A particle in a convex heptagon

The vertices are A(1, 0), B(3, 0), C(5, 1), D(4, 4), E(1, 4), F(0, 2) and G(0, 1). Bound the lowest eigenvalue λ of the continuum −∇² with hard walls.

Bounds are rounded outwards (lower ones down, upper ones up), and mean energies are rounded up. Gaps and errors come from the printed bounds.

Each side has a linear function d that vanishes on it, and a point's distance from it is d/|∇d|.

side | function | length | value at (2, 2) | length/distance
AB | d₁ = y | 2 | 2 | 1
BC | d₂ = 2y + 3 − x | √5 | 5 | 1
CD | d₃ = 16 − 3x − y | √10 | 8 | 5/4
DE | d₄ = 4 − y | 3 | 2 | 3/2
EF | d₅ = 2x + 2 − y | √5 | 4 | 5/4
FG | d₆ = x | 1 | 2 | 1/2
GA | d₇ = x + y − 1 | √2 | 3 | 2/3

The area is S = 16, the perimeter P = 15.0486, and the last column adds up to Q = 7.1667. As d₁ + d₄ = 4, the inradius is R ≤ 4/(1 + 1) ≤ 2.000. With j = 2.4048255… the first zero of J₀, the classical inequalities for convex regions give:

name | inequality | bound
Hersch | λ ≥ (π/2R)² | 0.6168
Makai | λ ≥ (πP/4S)² | 0.5456
Faber–Krahn | λ ≥ πj²/S | 1.135
Pólya–Szegő | λ ≤ j²Q/2S | 1.296
Pólya | λ ≤ (πP/2S)² | 2.183

Next, |∇ψ|² = (8/9)(∂yψ)² + (1/18)(3∂xψ − ∂yψ)² + (1/18)(3∂xψ + ∂yψ)². The longest chords in these directions are 4×(0, 1) (between E and A), (11/7)×(3, −1) (between C and (2/7, 18/7)) and (3/2)×(3, 1) (between G and (9/2, 5/2)). On a chord t×v, the squared derivative along v costs at least π²/t², so λ ≥ π²(1/18 + 49/2178 + 2/81) ≥ 1.014.

Barta's bound is the infimum of −∇²φ/φ for a positive φ. With φ = d₁^0.1 d₂^0.9 d₃^0.8 d₄^0.6 d₅^0.7 d₆^0.3 d₇^0.6 that ratio is

0.09/d₁² + 0.45/d₂² + 1.6/d₃² + 0.24/d₄² + 1.05/d₅² + 0.21/d₆² + 0.48/d₇² − 0.36/(d₁d₂) + 0.16/(d₁d₃) + 0.12/(d₁d₄) + 0.14/(d₁d₅) − 0.12/(d₁d₇) − 1.44/(d₂d₃) + 2.16/(d₂d₄) + 5.04/(d₂d₅) + 0.54/(d₂d₆) − 1.08/(d₂d₇) − 0.96/(d₃d₄) + 5.6/(d₃d₅) + 1.44/(d₃d₆) + 3.84/(d₃d₇) − 0.84/(d₄d₅) + 0.72/(d₄d₇) − 0.84/(d₅d₆) − 0.84/(d₅d₇) − 0.36/(d₆d₇).

Exact Bernstein coefficients on 10 triangles show it to be at least 0.851. At (2.1, 1.8), where d = (1.8, 4.5, 7.9, 2.2, 4.4, 2.1, 2.9), it is 0.8531. This bound is below Faber–Krahn's.

Crouzeix–Raviart elements prove λ₂ ≥ 2.75, so Temple's bound is mean − variance/(2.75 − mean). The trial states are d₁d₂d₃d₄d₅d₆d₇ times a polynomial. The mean energy and variance below belong to the polynomial that is best for Temple, and Rayleigh's upper bound has its own.

degree | terms | mean | variance | Temple | Rayleigh | gap/Rayleigh | time
0 | 1 | 1.548 | 0.980 | 0.732 | 1.548 | 53% | 6 ms
1 | 3 | 1.399 | 0.6283 | 0.933 | 1.322 | 29% | 7 ms
2 | 6 | 1.426 | 0.644 | 0.939 | 1.250 | 25% | 8 ms
4 | 15 | 1.490 | 0.589 | 1.022 | 1.204 | 15% | 10 ms
6 | 28 | 1.473 | 0.524 | 1.062 | 1.191 | 11% | 20 ms
8 | 45 | 1.4592 | 0.486 | 1.082 | 1.1867 | 8.8% | 40 ms

Lehmann–Goerisch with 816 quintic finite-element functions gives 1.184045 ≤ λ ≤ 1.184048. Measured from the latter, Temple's error at degree 8 is about 38 times Rayleigh's. At F, with 153.4°, ψ grows as r^1.17, but these polynomials as r².